Planar squeezing of a spin 40: bounds from sums of squares

How closely can a spin have both S_x = 39.5 and S_y = 0? The mean of (S_x − 39.5)² + 2 S_y² is that of H + 1560.25. On the 81 states of S = 40, with [S_x, S_y] = iS_z,
H = S_x² + 2 S_y² − 79 S_x.
Bound the lowest eigenvalue E.

Bounds are rounded outwards (lower ones down, upper ones up). Gaps come from the printed numbers, unless stated otherwise.

A coherent state along the unit vector n has ⟨S_x²⟩ = 1580 n_x² + 20, so ⟨H⟩ = 1580 n_x² + 3160 n_y² − 3160 n_x + 60. At n = (1, 0, 0), E ≤ −1520.0. With m the projection on the unrounded best n, the states m = 39 and 38 lie 79.0 and 158 above m = 40, and |⟨40|H|38⟩| ≈ 56.2. Mixing m ≥ 38 gives E ≤ −1537.95, m ≥ 36 gives E ≤ −1544.40, m ≥ 32 gives E ≤ −1548.74 and m ≥ 24 gives E ≤ −1549.71.

Berezin–Lieb. H is an integral over coherent-state projectors, which resolve the identity, of a function found by S_x → 41 n_x and S_x² → 41·41.5 n_x² − 20.5. So E is at least that function's minimum on the sphere. The function is 1701.5 n_x² + 3403 n_y² − 3239 n_x − 61.5. Completing squares, E ≥ −61.5 − 1619.5²/1701.5 ≥ −1603.0.

Real squares. No multiple of the Casimir S_x² + S_y² + S_z² = 1640 is needed. Completing each square, E ≥ 0 − 39.5² ≥ −1560.3. Equality would need the sharp values S_x = 39.5 and S_y = 0, against ΔS_y ΔS_z ≥ |⟨S_x⟩|/2 = 19.75.

Complex squares are positive too, and bring in the commutators:
A = 1.02 S_x − 39.4, A†A = 1.0404 S_x² − 80.376 S_x + 1552.36,
B = 0.02 S_z − 0.2 iS_y, B†B = 0.04 S_y² + 0.0004 S_z² − 0.004 S_x.
With 0.02 times the Casimir,
H + 32.8 = 1.02 S_x² + 2.02 S_y² + 0.02 S_z² − 79 S_x = A†A/1.02 + B†B/0.02 + r S_y² − 39.4²/1.02,
where r = 2.02 − 0.2²/0.02 ≈ 0.020 > 0. So E ≥ −32.8 − 39.4²/1.02 ≥ −1554.73.

Diagonalization gives E ≤ −1549.7296, which is about 29.7 below the best coherent state's −1520.00. Gaps are shares of that 29.7. The ground state's unrounded moments give ⟨A†A/1.02⟩ ≈ 3.2, ⟨B†B/0.02⟩ ≈ 1.7 and ⟨r S_y²⟩ ≈ 0.073. The best sums of squares of polynomials of degree d in the spin give these bounds, beside the (uncertified) moments of their dual solutions. Each row has its own certificate, which isn't printed, so d = 1 can beat the rounded squares above.
d | operators | E ≥ | gap | ⟨S_x²⟩ | ⟨S_y²⟩ | ⟨S_z²⟩ | ⟨S_x⟩ | time
1 | 4 | −1554.5263 | 16% | 1471.08 | 2.21 | 166.71 | 38.35 | 30 ms
2 | 9 | −1549.7529 | 0.078% | 1527.80 | 3.66 | 108.54 | 39.05 | 80 ms
3 | 16 | −1549.7300 | 0.0013% | 1528.44 | 3.67 | 107.89 | 39.06 | 0.2 s
exact | – | −1549.7297 | – | 1528.45 | 3.67 | 107.88 | 39.06 | –

For other spins, with the linear terms multiplied by S/40, the energy, that scale and each method's gap are below. The row S = 40 uses the figures above, and the others unrounded ones.
S | E ≤ | scale | Berezin–Lieb | real squares | d = 1 | d = 2
10 | −93.4 | 5.94 | 275% | 69% | 32% | 0.052%
20 | −383.4 | 13.5 | 215% | 49% | 22% | 0.067%
40 | −1549.7 | 29.7 | 179% | 36% | 16% | 0.078%
80 | −6224.3 | 64.1 | 156% | 26% | 13% | 0.10%